Handy–Bessis bounds for the potential 2/r − r − 0.25r³ + r⁴ (four dimensions, ℓ = 2)

A particle in four dimensions has H = ½p² + V(r), with V = 2/r − r − 0.25r³ + r⁴ and ħ = m = 1. Its angular momentum is ℓ = 2. Bound the lowest level of this sector, E₀.

Bounds, including derived ones, are rounded outwards (lower ones down, upper ones up). Widths come from the printed numbers.

The reduced radial function u obeys −0.5u″ + Uu = Eu, with U = 4.375r⁻² + 2r⁻¹ − r − 0.25r³ + r⁴, and vanishes at the origin like r^(7/2). The lowest state has no node, so μₜ = ∫rᵗ Gu dr, with G = r^(7/2), are the moments of a positive measure. For a test function Gh, (H − E)Gh = GR with
  R = −0.5h″ − 3.5r⁻¹h′ + (r⁴ − 0.25r³ − r + 2r⁻¹ − E)h.
At E = E₀, ∫GRu dr = 0. Taking h = rᵗ gives
  μₜ₊₄ − 0.25μₜ₊₃ − μₜ₊₁ − Eμₜ + 2μₜ₋₁ − 0.5t(t + 6)μₜ₋₂ = 0
With μ₀ = 1, in terms of E, μ₁, μ₋₁, μ₂ and μ₃,
  μ₄ = E + μ₁ − 2μ₋₁ + 0.25μ₃
  μ₅ = (−32 + 4E + 4μ₁ + 16Eμ₁ + 48μ₋₁ + 16μ₂ + μ₃)/16
  μ₆ = (480 + 4E − 124μ₁ + 16Eμ₁ + 48μ₋₁ + 16μ₂ + 64Eμ₂ + 65μ₃)/64
  μ₇ = (480 + 260E + 3588μ₁ + 16Eμ₁ − 464μ₋₁ − 496μ₂ + 64Eμ₂ + 129μ₃ + 256Eμ₃)/256

Their Hankel matrix must be positive, also when weighted by r⁻¹. For instance,
  μ₂μ₄ − μ₃² = Eμ₂ + μ₁μ₂ + 0.25μ₂μ₃ − 2μ₂μ₋₁ − μ₃² ≥ 0
  μ₃μ₅ − μ₄² = −E² − 2Eμ₁ − 2μ₃ − 0.25Eμ₃ + 4Eμ₋₁ − μ₁² − 0.25μ₁μ₃ + Eμ₁μ₃ + 4μ₁μ₋₁ + μ₂μ₃ + 4μ₃μ₋₁ − 4μ₋₁² ≥ 0
Where that fails, some h has R > 0, which the integral above forbids at E₀. At E = 6,
  h = r² − 4r + 4.2
  h′ = 2r − 4
  h″ = 2
  R = r⁶ − 4.25r⁵ + 5.2r⁴ − 2.05r³ − 2r² + 21.8r − 41.2 + 22.4r⁻¹
R is positive for r > 0, with minimum 0.31 at r ≈ 1.89. As h > 0 too, the local energy E + R/h exceeds E, and E₀ > 6 (Barta).
At E = 11,
  h = r⁴ − 6.4r³ + 13r² − 6.7r − 3.37
  h′ = 4r³ − 19.2r² + 26r − 6.7
  h″ = 12r² − 38.4r + 26
  R = r⁸ − 6.65r⁷ + 14.6r⁶ − 10.95r⁵ − 6.295r⁴ + 60.2425r³ − 169.1r² + 189.47r − 80.33 + 16.71r⁻¹
R is positive for r > 0, with minimum 0.076 at r ≈ 1.75. Here h changes sign at r ≈ 1.95. Kept only where h < 0, so that hR < 0, the test function is a trial state of energy below E, so E₀ < 11.
The table has the best bounds found as more moments are used, each with an exactly checked h. Diagonalization guides the search for E. The interval's width is relative to the first excitation energy in this sector, E₁ − E₀ ≈ 6.17.

moments up to | matrix size | E₀ | width | seconds
r⁴ | 3 | ≥ 1.7 | — | 0.02
r⁶ | 4 | ≥ 6.7 | — | 0.02
r⁸ | 5 | [7.2, 10.2] | 0.49 | 0.03
r¹⁰ | 6 | [7.74, 8.22] | 0.078 | 0.04
r¹² | 7 | [7.992, 8.09] | 0.016 | 0.05
r¹⁴ | 8 | [8.004, 8.0252] | 0.0034 | 0.06
r¹⁶ | 9 | [8.0196, 8.0242] | 7.5×10⁻⁴ | 0.07
r²⁰ | 11 | [8.020416, 8.02061] | 3.1×10⁻⁵ | 0.1
r²⁴ | 13 | [8.0204471, 8.020455] | 1.3×10⁻⁶ | 0.2
r²⁸ | 15 | [8.02044861, 8.02044886] | 4.1×10⁻⁸ | 0.3

With moments up to r¹⁰: without the matrix weighted by r⁻¹, only E₀ ≥ 4.1 is found. Any positive factor may multiply both the measure and the test function, which changes the recursion. With moments up to r¹⁰, and factors scaled to the diagonalized state's size:

factor | E₀ | width
exp(−r) | [7.95, 8.39] | 0.071
exp(−3r) | [7.80, 8.11] | 0.050
exp(−8r) | [7.72, 9.1] | 0.22
exp(−0.5r²) | [7.986, 8.10] | 0.018
exp(−r²) | [7.996, 8.034] | 0.0062
exp(−3r²) | [−9.3, 9.0] | 3.0

With the factor exp(−r²),
  R = −0.5h″ + (2r − 3.5r⁻¹)h′ + (r⁴ − 0.25r³ − 2r² − r + 8 + 2r⁻¹ − E)h
  μₜ₊₄ − 0.25μₜ₊₃ − 2μₜ₊₂ − μₜ₊₁ + [2(t + 4) − E]μₜ + 2μₜ₋₁ − 0.5t(t + 6)μₜ₋₂ = 0
At E = 7.95,
  h = r⁴ − 5.5r³ + 9.4r² − 5.96r + 3.53
  h′ = 4r³ − 16.5r² + 18.8r − 5.96
  h″ = 12r² − 33r + 18.8
  R = r⁸ − 5.75r⁷ + 8.775r⁶ + 1.69r⁵ − 0.23r⁴ − 29.6375r³ + 5.97r² + 77.302r − 86.9435 + 27.92r⁻¹
R is positive for r > 0, with minimum 0.019 at r ≈ 1.42. Also h > 0, so E₀ > 7.95.
At E = 8.04,
  h = r⁶ − 9r⁵ + 30r⁴ − 46.7r³ + 39.4r² − 21.1r − 1.44
  h′ = 6r⁵ − 45r⁴ + 120r³ − 140.1r² + 78.8r − 21.1
  h″ = 30r⁴ − 180r³ + 360r² − 280.2r + 78.8
  R = r¹⁰ − 9.25r⁹ + 30.25r⁸ − 37.2r⁷ + 12.035r⁶ − 55.19r⁵ + 156.535r⁴ + 32.328r³ − 513.396r² + 669.334r − 357.3424 + 70.97r⁻¹
R is positive for r > 0, with minimum 0.0044 at r ≈ 1.16. Here h changes sign at r ≈ 2.72, so E₀ < 8.04.

moments up to | E₀ with this factor | width | seconds
r⁴ | ≥ 7.1 | — | 0.01
r⁶ | [7.1, 8.26] | 0.19 | 0.02
r⁸ | [7.96, 8.25] | 0.047 | 0.03
r¹⁰ | [7.996, 8.034] | 0.0062 | 0.04
r¹² | [8.0174, 8.0235] | 9.9×10⁻⁴ | 0.05
r¹⁴ | [8.02010, 8.0211] | 1.6×10⁻⁴ | 0.06
r¹⁶ | [8.02034, 8.020481] | 2.3×10⁻⁵ | 0.07
r²⁰ | [8.0204462, 8.02044903] | 4.6×10⁻⁷ | 0.1
r²⁴ | [8.02044864, 8.02044871] | 1.1×10⁻⁸ | 0.2

E₀ is concave in the coefficient of r⁻¹ in V, with slope ⟨r⁻¹⟩. The same method gives E₀ ≥ 7.524525 at 1.4 and E₀ ≥ 8.511627 at 2.6. The chords to E₀ ≤ 8.02044871 at 2 put ⟨r⁻¹⟩ in [0.8186, 0.8266], and diagonalization gives 0.8225.

Let E* be the lowest level for ℓ = 3. With test functions r^(9/2) exp(−r²) h,
  R = −0.5h″ + (2r − 4.5r⁻¹)h′ + (r⁴ − 0.25r³ − 2r² − r + 10 + 2r⁻¹ − E)h
  μₜ₊₄ − 0.25μₜ₊₃ − 2μₜ₊₂ − μₜ₊₁ + [2(t + 5) − E]μₜ + 2μₜ₋₁ − 0.5t(t + 8)μₜ₋₂ = 0
  μ₄ = −10 + E + μ₁ − 2μ₋₁ + 2μ₂ + 0.25μ₃
  μ₅ = (−72 + 4E − 188μ₁ + 16Eμ₁ + 64μ₋₁ + 24μ₂ + 33μ₃)/16
  μ₆ = (−712 + 132E − 188μ₁ + 16Eμ₁ − 192μ₋₁ − 616μ₂ + 64Eμ₂ + 129μ₃)/64
At E = 10.27,
  h = r⁴ − 5.2r³ + 8.4r² − 5.25r + 3.52
  h′ = 4r³ − 15.6r² + 16.8r − 5.25
  h″ = 12r² − 31.2r + 16.8
  R = r⁸ − 5.45r⁷ + 7.7r⁶ + 2.05r⁵ + 0.9625r⁴ − 26.576r³ − 4.858r² + 89.9975r − 95.4504 + 30.665r⁻¹
R is positive for r > 0, with minimum 0.011 at r ≈ 1.41. Also h > 0, so E* > 10.27.
At E = 10.7,
  h = r⁴ + 300r² − 570r − 160
  h′ = 4r³ + 600r − 570
  h″ = 12r² + 600
  R = r⁸ − 0.25r⁷ + 298r⁶ − 646r⁵ − 610.2r⁴ + 882r³ + 1856r² + 19r − 4028 + 2245r⁻¹
R is positive for r > 0, with minimum 4.9 at r ≈ 1.72. Here h changes sign at r ≈ 2.12, so E* < 10.7.
Moments up to r²⁴ put E* in [10.31574070, 10.31574076], and E* − E₀ in [2.29529199, 2.29529212].